Which of P, Q, G, T1 and T2 are needed: 9 electrons in 7 orbitals of the methylthiyl radical

The methylthiyl radical (CH₃S, SMILES C[S]). Its heavy atoms lie along y. Bond lengths in Å: C–S 1.79; C–H3 1.09. We keep 9 electrons in 7 atom-centred combinations of ROHF/6-31G orbitals of the doublet, and freeze the other 16. They are 1 = s(S), 2 = sp(C→S), 3 = sp(S→C), 4 = sp(C→H3), 5 = s(H3), 6 = px(S), 7 = pz(S).

H = Σ h_pq E_pq + ½ Σ (pq|rs)(E_pq E_rs − δ_qr E_ps), where E_pq = a_p†a_q + b_p†b_q, and a and b annihilate up and down electrons. Our bounds are for this finite model, defined by these rounded integrals, with h_pq = h_qp, (pq|rs) = (qp|rs) = (rs|pq) and all others zero. Repulsion integrals under 5 were replaced by their mean field. All energies are in millihartree.
h11 = −3706, h22 = −3364, h33 = −3647, h44 = −3135, h55 = −2473, h66 = −3304, h77 = −3322, h12 = −74, h13 = −325, h14 = 14, h15 = −3, h16 = 8, h17 = 13, h23 = −389, h24 = −208, h25 = −83, h27 = 6, h34 = −14, h35 = −33, h36 = 6, h37 = 25, h45 = −412, h46 = 30, h47 = 60, h56 = −5, h67 = −1
(11|11) = 553, (11|22) = 274, (11|33) = 470, (11|44) = 231, (11|55) = 188, (11|66) = 466, (11|77) = 470, (22|22) = 741, (22|33) = 400, (22|44) = 629, (22|55) = 369, (22|66) = 299, (22|77) = 301, (33|33) = 580, (33|44) = 317, (33|55) = 233, (33|66) = 455, (33|77) = 458, (44|44) = 786, (44|55) = 490, (44|66) = 253, (44|77) = 257, (55|55) = 824, (55|66) = 203, (55|77) = 207, (66|66) = 470, (66|77) = 420, (77|77) = 476
(12|12) = 5, (13|13) = 68, (16|16) = 95, (17|17) = 96, (23|23) = 14, (24|24) = 65, (25|25) = 5, (36|36) = 40, (37|37) = 40, (45|45) = 14, (67|67) = 26
(11|12) = 18, (11|13) = −31, (11|15) = 5, (11|23) = −5, (11|24) = 12, (11|25) = 7, (11|34) = −9, (11|35) = −5, (22|12) = −38, (22|13) = 59, (22|15) = −6, (22|23) = 18, (22|24) = 29, (22|25) = 16, (22|34) = 6, (22|45) = −19, (33|13) = 59, (33|23) = 27, (33|24) = 21, (33|25) = 10, (33|34) = −9, (44|12) = −34, (44|13) = 45, (44|15) = −8, (44|24) = 25, (44|25) = 7, (44|34) = 14, (44|37) = −6, (44|46) = 7, (44|47) = 8, (55|12) = −16, (55|13) = 27, (55|15) = −15, (55|16) = −8, (55|17) = −13, (55|24) = 20, (55|25) = −16, (55|34) = 11, (55|36) = −6, (55|37) = −12, (55|45) = 26, (66|12) = 7, (66|13) = 24, (66|23) = 8, (66|24) = 14, (66|25) = 8, (66|34) = −7, (77|12) = 6, (77|13) = 24, (77|23) = 7, (77|24) = 13, (77|25) = 8, (77|34) = −8
(12|13) = −12, (13|23) = 16, (14|24) = −6, (16|36) = 28, (17|24) = −7, (17|37) = 29, (23|24) = 6, (24|36) = −5, (24|37) = −9, (24|45) = 5

We want the energy E of the lowest doublet to within 1. In which order should the standard conditions be added, and which make others redundant? The variational 2-RDM (two-electron reduced density matrix) lower bound, or bootstrap, is a semidefinite program. Its unknowns are the one- and two-body moments (expectation values), and it minimizes ⟨H⟩ under conditions that the true state meets. The moments that it finds, the minimizer, need not be those of any state. They can be taken real, and averaged over spin rotations. For an open shell, averaging over rotations makes the program smaller but the bound weaker. They obey the sum rules ⟨N⟩ = 9, ⟨E_pq N⟩ = 9⟨E_pq⟩ and ⟨S²⟩ = ¾. The usual conditions are ⟨O†O⟩ ≥ 0 for every O that removes two electrons (the P condition), adds two (Q) or moves one (G), and each splits into a singlet and a triplet block by the spin of O. We start with Q alone. We leave aside doublet T2, which is by far the largest block. At each step we try several further conditions, and keep the cheapest that meets the target, or else the cheapest that gains at least three quarters as much as the best.

For orbital 1, say, α1 = a1†a1, β1 = b1†b1, α1′ = 1 − α1, n1 = E11, q1 = n1 − 1, S1 is its spin, and s1 projects on single occupation. A configuration lists the number of electrons in each orbital. The upper bound comes from a trial state, here the lowest doublet eigenvector, at −18628.725. Its main configurations, with their weights rounded down, are 2111121 34.0%, 2112021 16.1%, 2021121 11.2%, 2201121 11.2%, 2110221 8.3%, 2022021 6.3%. Numbers are computed in floating point unless they are called proved. Proved bounds are rounded outwards. Unproved energies and gains can be off by 1 in their last digit, as we round them so that they add up. Working uses the printed numbers, an expectation value given without working uses the unrounded moments, and a 0 may be a small number rounded.

Step 1. Q alone gives −19780.705, which leaves a gap of 1151.980. We show a few of the moments, rounded, in units of 10⁻³. We mostly pick ones that differ a lot from the trial state's, or that a test below depends on.
moment | meaning | trial state | minimizer
s3 | sp(S→C) singly occupied | 597 | 1917
s5 | s(H3) singly occupied | 579 | 1537
q3q4 | excess electrons in sp(S→C) times excess electrons in sp(C→H3) | 30 | 1278
q3q5 | excess electrons in sp(S→C) times excess electrons in s(H3) | −26 | 2054
S3·S5 | spin correlation of sp(S→C) and s(H3) | 11 | −757
E54 | an electron from sp(C→H3) to s(H3) | 961 | 1183
E54n5 | an electron from sp(C→H3) to s(H3), times electrons in s(H3) | 402 | 1183
Against the trial state, the minimizer changes the terms of H that move no electrons by −971.48. Among the others, it saves most on moving an electron from sp(C→H3) to s(H3) (−163.61), then an electron from s(S) to sp(S→C) (−80.63).

To find the numbered tests, we scan thousands of simple inequalities at the minimizer, and pick a few that it breaks, favouring short ones with a large estimated gain.

(1) This tests the amplitude for moving an electron from sp(C→H3) to s(H3) with the P operators u = a4b5 and v = a5b5.
⟨u†u⟩ = ⟨α4β5⟩ = −246, which is already impossible
⟨v†v⟩ = ⟨α5β5⟩ = −541, which is already impossible
⟨u†v⟩ = ⟨a5†a4β5⟩ = 592
For O = u − v, ⟨O†O⟩ = −246 + (−541) − 2(592) = −1971, which is impossible. The trial state gives 29.

(2) This tests the spins and occupations of sp(C→H3) and s(H3) with the G operators u = β4, v = α3 and w = β5′.
⟨u†u⟩ = ⟨β4⟩ = 525
⟨v†v⟩ = ⟨α3⟩ = 39
⟨w†w⟩ = ⟨β5′⟩ = ⟨1 − β5⟩ = 1000 − 228 = 772
⟨u†v⟩ = ⟨α3β4⟩ = 517
⟨u†w⟩ = ⟨β4 − β4β5⟩ = 525 − (−245) = 770
⟨v†w⟩ = ⟨α3 − α3β5⟩ = 39 − 649 = −610
For O = 3u − 2v − 2w, ⟨O†O⟩ = 9(525) + 4(39) + 4(772) − 12(517) − 12(770) + 8(−610) = −12355, which is impossible. The trial state gives 1460.

Erdahl's T1 condition is ⟨O†O + OO†⟩ ≥ 0 for any sum O of products of three annihilators. The three-body terms cancel. T2 is like T1, but for products of a creator followed by two annihilators. Doublet or quartet limits O to that spin.
A condition's cost is its number of Lagrange multipliers: one for an equation or inequality, and r(r + 1)/2 for each spin block with r rows, which makes 3724 for P, Q and G. Its least eigenvalue is that of its matrix at the current minimizer, in the moments' units, with a row for each distinct product of operators. Its gain is the rise in the bound when we add it and solve again.
condition | cost | least eigenvalue | gain
singlet P | 406 | −1473 | 877.119
triplet P | 231 | −282 | 559.880
singlet G | 1225 | −3699 | 1123.152
triplet G | 1225 | −1728 | 978.016
doublet T1 | 6328 | −1485 | 1133.928
quartet T1 | 630 | −286 | 470.835
quartet T2 | 10878 | −1730 | 976.053
We keep singlet P, and the gap falls to 274.861.

Step 2.
moment | meaning | trial state | minimizer
q7 | excess electrons in pz(S) | 10 | 454
s7 | pz(S) singly occupied | 984 | 545
q2q4 | excess electrons in sp(C→S) times excess electrons in sp(C→H3) | −30 | −612
q3q5 | excess electrons in sp(S→C) times excess electrons in s(H3) | −26 | 526
E31 | an electron from s(S) to sp(S→C) | 10 | 150

(3) This tests a diagonal element of T2 on sp(S→C), sp(C→H3) and s(H3), with u = a3†a4a5, writing (u,v) for ⟨u†v + vu†⟩.
(u,u) = ⟨α3′α4α5 + α3α4′α5′⟩ = ⟨α3 − α3α4 − α3α5 + α4α5⟩ = 478 − 346 − 384 + (−50) = −302, which is impossible. The trial state gives 4.7.

(4) This tests the spins and occupations of sp(C→S), sp(C→H3) and s(H3) with the T1 operators u = a2a4b5 and v = a2b4a5.
(u,u) = ⟨α2α4β5 + α2′α4′β5′⟩ = ⟨1 − α2 − α4 − β5 + α2α4 + α2β5 + α4β5⟩ = 1000 − 545 − 508 − 441 + 102 + 268 + 302 = 178
(v,v) = ⟨α2β4α5 + α2′β4′α5′⟩ = ⟨1 − α2 − β4 − α5 + α2β4 + α2α5 + β4α5⟩ = 1000 − 545 − 508 − 441 + 144 + 159 + 302 = 111
(u,v) = ⟨−a4†b5†b4a5⟩ = −352
For O = u + v, (O,O) = 178 + 111 + 2(−352) = −415, which is impossible. The trial state gives 8.5.

condition | cost | least eigenvalue | gain
triplet P | 231 | −289 | 160.026
singlet G | 1225 | −648 | 259.883
triplet G | 1225 | −228 | 163.160
doublet T1 | 6328 | −427 | 261.783
quartet T1 | 630 | −306 | 220.085
quartet T2 | 10878 | −434 | 258.320
We keep quartet T1, and the gap falls to 54.776.

Step 3.
moment | meaning | trial state | minimizer
s2 | sp(C→S) singly occupied | 597 | 687
q2q4 | excess electrons in sp(C→S) times excess electrons in sp(C→H3) | −30 | −316
q3q4 | excess electrons in sp(S→C) times excess electrons in sp(C→H3) | 30 | 297
S4·S7 | spin correlation of sp(C→H3) and pz(S) | −11 | −92
E31 | an electron from s(S) to sp(S→C) | 10 | 44

(5) This tests the amplitude for moving a pair from sp(C→S) to sp(S→C) with the T2 operators u = b3†a2b4 and v = b2†a3b4.
(u,u) = ⟨α2β3′β4 + α2′β3β4′⟩ = ⟨β3 − α2β3 + α2β4 − β3β4⟩ = 499 − 364 + 207 − 359 = −17, which is already impossible
(v,v) = ⟨β2′α3β4 + β2α3′β4′⟩ = ⟨β2 − β2α3 − β2β4 + α3β4⟩ = 507 − 364 − 199 + 346 = 290
(u,v) = ⟨−a3†b3†b2a2⟩ = −154
For O = 2u + v, (O,O) = 4(−17) + 290 + 4(−154) = −394, which is impossible. The trial state gives 169.

(6) This tests the amplitude for moving a pair from sp(C→S) to sp(S→C) with the T1 operators u = a2b2a4 and v = a3b3a4.
(u,u) = ⟨α2β2α4 + α2′β2′α4′⟩ = ⟨1 − α2 − β2 − α4 + α2β2 + α2α4 + β2α4⟩ = 1000 − 507 − 507 − 558 + 163 + 199 + 207 = −3, which is already impossible
(v,v) = ⟨α3β3α4 + α3′β3′α4′⟩ = ⟨1 − α3 − β3 − α4 + α3β3 + α3α4 + β3α4⟩ = 1000 − 499 − 499 − 558 + 158 + 359 + 346 = 307
(u,v) = ⟨a3†b3†b2a2⟩ = 154
For O = 2u − v, (O,O) = 4(−3) + 307 − 4(154) = −321, which is impossible. The trial state gives 167.

condition | cost | least eigenvalue | gain
triplet P | 231 | −0.21 | 0.002
singlet G | 1225 | −210 | 45.194
triplet G | 1225 | −28 | 9.207
doublet T1 | 6328 | −93 | 42.915
quartet T2 | 10878 | −108 | 40.372
The last addition has cut the gain of triplet P from 160.026 to 0.002. We keep singlet G, and the gap falls to 9.582.

Step 4. The unit is now 10⁻⁴.
moment | meaning | trial state | minimizer
S2·S3 | spin correlation of sp(C→S) and sp(S→C) | −4451 | −4613
S4·S7 | spin correlation of sp(C→H3) and pz(S) | −108 | −399
S5·S7 | spin correlation of s(H3) and pz(S) | 103 | 399
E31² | a pair from s(S) to sp(S→C) | −253 | −440
E53E24 | electrons from sp(S→C) to s(H3) and from sp(C→H3) to sp(C→S) | −4722 | −4277
Against the trial state, the minimizer changes the terms of H that move no electrons by −11.77. Among the others, it saves most on moving a pair from s(S) to sp(S→C) (−1.28), then an electron from sp(C→H3) to pz(S) (−1.06), then a pair from px(S) to sp(S→C) (−0.80).

(7) This tests the amplitude for moving two electrons from sp(S→C) and sp(C→H3) to sp(C→S) and s(H3) with the T1 operators u = a2a3b4, v = a2b2a5 and w = a2b3a4.
(u,u) = ⟨α2α3β4 + α2′α3′β4′⟩ = ⟨1 − α2 − α3 − β4 + α2α3 + α2β4 + α3β4⟩ = −3, which is already impossible
(v,v) = ⟨α2β2α5 + α2′β2′α5′⟩ = ⟨1 − α2 − β2 − α5 + α2β2 + α2α5 + β2α5⟩ = 2050
(w,w) = ⟨α2β3α4 + α2′β3′α4′⟩ = ⟨1 − α2 − β3 − α4 + α2β3 + α2α4 + β3α4⟩ = 3311
(u,v) = ⟨−a5†b2†b4a3⟩ = −229
(u,w) = ⟨−a3†b4†b3a4⟩ = −218
(v,w) = ⟨a5†b2†b3a4⟩ = 2596
For O = 6u + 3v − 2w, (O,O) = 36(−3) + 9(2050) + 4(3311) + 36(−229) − 24(−218) − 12(2596) = −2578, which is impossible. The trial state gives 2373.

(8) The spin of sp(C→S) can couple to sp(S→C) only while that holds one electron, and S2·S3 is −¾ in a singlet and ¼ in a triplet. So S2·S3 ≥ −¾ s3.
⟨¾ s3 + S2·S3⟩ = ¾(6076) + (−4613) = −56, which is impossible. The trial state gives 27.4.

condition | cost | least eigenvalue | gain
triplet P | 231 | −5.8 | 0.131
triplet G | 1225 | −153 | 4.960
doublet T1 | 6328 | −104 | 5.943
quartet T2 | 10878 | −152 | 7.026
The last addition has raised the gain of triplet P from 0.002 to 0.131. We keep doublet T1, and the gap falls to 3.639.

Step 5.
moment | meaning | trial state | minimizer
S2·S3 | spin correlation of sp(C→S) and sp(S→C) | −4451 | −4482
S2·S7 | spin correlation of sp(C→S) and pz(S) | −253 | −461
S3·S7 | spin correlation of sp(S→C) and pz(S) | 239 | 415
E74 | an electron from sp(C→H3) to pz(S) | −1221 | −1282
E31² | a pair from s(S) to sp(S→C) | −253 | −396

(9) An odd number of electrons in pz(S) leaves a net spin. With Y = q7 and T = 2 S2 + 2 S3 + S7, Y + 2Tz is odd, so its square is at least 1, and averaging over rotations gives 3Y² + 4T² ≥ 3.
⟨Y²⟩ = ⟨1 − s7⟩ = 10000 − 9672 = 328
⟨T²⟩ = ⟨3 s2 + 3 s3 + ¾ s7 + 8 S2·S3 + 4 S2·S7 + 4 S3·S7⟩ = 3(5999) + 3(5987) + ¾(9672) + 8(−4482) + 4(−461) + 4(415) = 7172
⟨3Y² + 4T² − 3⟩ = 3(328) + 4(7172) − 30000 = −328, which is impossible. The trial state gives 677.

(10) This tests the spins and occupations of sp(C→S), sp(S→C) and pz(S) with the T2 operators u = b3†a2a3, v = b5†a2a5 and w = b7†a2a7.
(u,u) = ⟨α2α3β3′ + α2′α3′β3⟩ = ⟨β3 + α2α3 − α2β3 − α3β3⟩ = 5036 + 40 − 3028 − 2043 = 5
(v,v) = ⟨α2α5β5′ + α2′α5′β5⟩ = ⟨β5 + α2α5 − α2β5 − α5β5⟩ = 4331 + 2145 − 2301 − 1414 = 2761
(w,w) = ⟨α2α7β7′ + α2′α7′β7⟩ = ⟨β7 + α2α7 − α2β7 − α7β7⟩ = 5128 + 2426 − 2733 − 292 = 4529
(u,v) = ⟨−a3†b5†b3a5⟩ = 145
(u,w) = ⟨−a3†b7†b3a7⟩ = 277
(v,w) = ⟨−a5†b7†b5a7⟩ = 111
For O = 19u − v − w, (O,O) = 361(5) + 2761 + 4529 − 38(145) − 38(277) + 2(111) = −6719, which is impossible. The trial state gives 5400.

condition | cost | least eigenvalue | gain
triplet P | 231 | 7.4 | 0.000
triplet G | 1225 | −42 | 1.553
quartet T2 | 10878 | −41 | 1.986
We keep triplet G, and the gap falls to 2.086.

We stop here, at our limit of five steps.

The bound falls short of the target.

T2′ extends T2 by letting each of its two squares add its own single annihilators, on any of the same orbitals, to O.
We are left with singlet Q, triplet Q, singlet P, quartet T1, singlet G, doublet T1 and triplet G, which cost 10451 and leave 2.086. For comparison, P, Q and G leave 5.017, and all nine blocks leave 1.362. Adding all of T2′ to those, at a cost of 74781, would leave 0.110.

For the member of the multiplet with Sz = S, which S₊ annihilates, instead of the average over rotations, P, Q and G alone would cost 10675 and leave an energy gap of 2.409.

For the conditions that we kept, the Lagrange multipliers write H as a constant plus terms with nonnegative expectation values (a sum-of-squares certificate, too long to print). Rounding them and the trial state, checking in exact arithmetic and rounding the result outwards proves −18630.812 ≤ E ≤ −18628.725.
Evaluating the certificate in the trial state shows where the remaining gap is, rounded so as to add up: 0.249 in singlet Q, 0.251 in triplet Q, 0.015 in singlet P, 0.093 in quartet T1, 0.313 in singlet G, 0.830 in doublet T1 and 0.335 in triplet G.